Casimir inequalities for a spin-½ Heisenberg branched chain with five sites and two pendant spins per cell

Each cell n ∈ ℤ has spins aₙ, bₙ, cₙ, dₙ and fₙ of length ½ (ħ = 1), and

H = Σₙ [aₙ·bₙ + bₙ·dₙ + bₙ·cₙ + cₙ·fₙ + fₙ·cₙ₊₁].

Bound the ground-state energy per cell, e, in exact rationals by adding angular momenta.

Bounds and percentage ranges are rounded outwards (lower ends down, upper ends up), but a fraction's decimal after ≈ is rounded to the nearest. The gap and percentages come from the printed bounds.

Averaged over n, let x = ⟨aₙ·bₙ + bₙ·dₙ⟩/2, y = ⟨bₙ·cₙ⟩ and z = ⟨cₙ·fₙ + fₙ·cₙ₊₁⟩/2, so that e = 2x + y + 2z. A block here is two groups of spins, with one coupling inside each and one between them. The pairs in a group of total length A add up to [A(A + 1) − Σs(s + 1)]/2, and groups of lengths A ≥ B have a scalar product in [−B(A + 1), AB]. A block's lowest level, averaged over its images under the lattice's symmetries, is a linear inequality on the means, and a linear program combines these.

Single bonds give x ≥ −3/4, y ≥ −3/4 and z ≥ −3/4, so e ≥ −3/2 − 3/4 − 3/2 = −15/4 = −3.75.

Blocks of three spins:
- b₁·(a₁ + d₁) ≥ −½×(1 + 1), so x ≥ −1/2 (the last optimum had −3/4).
- c₁·(b₁ + f₁) ≥ −½×(1 + 1), so y + z ≥ −1 (was −3/2).
- f₁·(c₁ + c₂) ≥ −½×(1 + 1), so z ≥ −1/2 (was −3/4).
Then e = 2x + (y + z) + z ≥ −1 − 1 − 1/2 = −5/2 = −2.5. An optimal point is x = −1/2, y = −1/2, z = −1/2.

Blocks of four spins:
- c₂·(f₁ + b₂ + f₂) ≥ −½×(3/2 + 1), so y + 2z ≥ −5/4 (was −3/2).
Then e = 2x + (y + 2z) ≥ −1 − 5/4 = −9/4 = −2.25. An optimal point is x = −1/2, y = −1/4, z = −1/2. Such blocks of five or six gain nothing in x, y and z alone.

All two-group blocks of up to six among seven consecutive spins (ordered a₁, b₁, c₁, d₁, f₁, a₂, …), with 16 unknowns, stay at −9/4.

From above, take products of blocks in which two groups at full length are coupled to their least total spin. The projection theorem gives the moments, and a bond between blocks has their product. Periods of 1 and 2 cells were searched.
- Single spins, repeated every cell: point a₁, c₁, d₁ up and b₁, f₁ down. Then x = −1/4, y = −1/4 and z = −1/4, so e ≤ −5/4 = −1.25.
- Pairs, repeated every cell: couple a₁ with b₁ to a singlet, so that ⟨a₁·b₁⟩ = −3/4; likewise c₁ with f₁; point d₁ up. Then x = (−3/4 + 0)/2 = −3/8, y = 0 and z = (−3/4 + 0)/2 = −3/8, so e ≤ −3/2 = −1.5.
- Up to five spins, repeated every two cells: couple a₁ + c₁ + d₁ (spin 3/2) with b₁ to total spin 1, pointing up, so that, for example, ⟨a₁·b₁⟩ = −5/12, ⟨aᶻ₁⟩ = 5/12 and ⟨bᶻ₁⟩ = −1/4; couple f₁ + f₂ (spin 1) with c₂ to total spin ½, pointing down, so that, for example, ⟨f₁·c₂⟩ = −1/2, ⟨fᶻ₁⟩ = −1/3 and ⟨cᶻ₂⟩ = 1/6; likewise a₂ + d₂ with b₂, pointing up. Then x = (−2×5/12 − 2×1/2)/4 = −11/24, y = (−5/12 − 1/36)/2 = −2/9 and z = (−2×5/36 − 2×1/2)/4 = −23/72, so e ≤ −16/9 ≈ −1.7778.

Numerically, locally translation-invariant density matrices on 11 spins certify e ≥ −2.054 (0.6 s for the best cluster tried), and a matrix-product state of bond dimension 32 certifies e ≤ −2.018 (0.6 s). The gap between the rational bounds −9/4 and −16/9 is 0.472, about 23% of |e| ≈ 2.018. By the numerical bounds, the rational lower bound's own error is 41 to 50% of that gap.

The matrix-product state has x = −0.470, y = −0.245 and z = −0.417 (uncertified). Its excess over −9/4 is the sum of each inequality's slack times its multiplier:

inequality | slack | multiplier | product
x ≥ −1/2 | 0.030 | 2 | 0.060
y + 2z ≥ −5/4 | 0.171 | 1 | 0.171

These products, from the rounded means, add up to 0.231.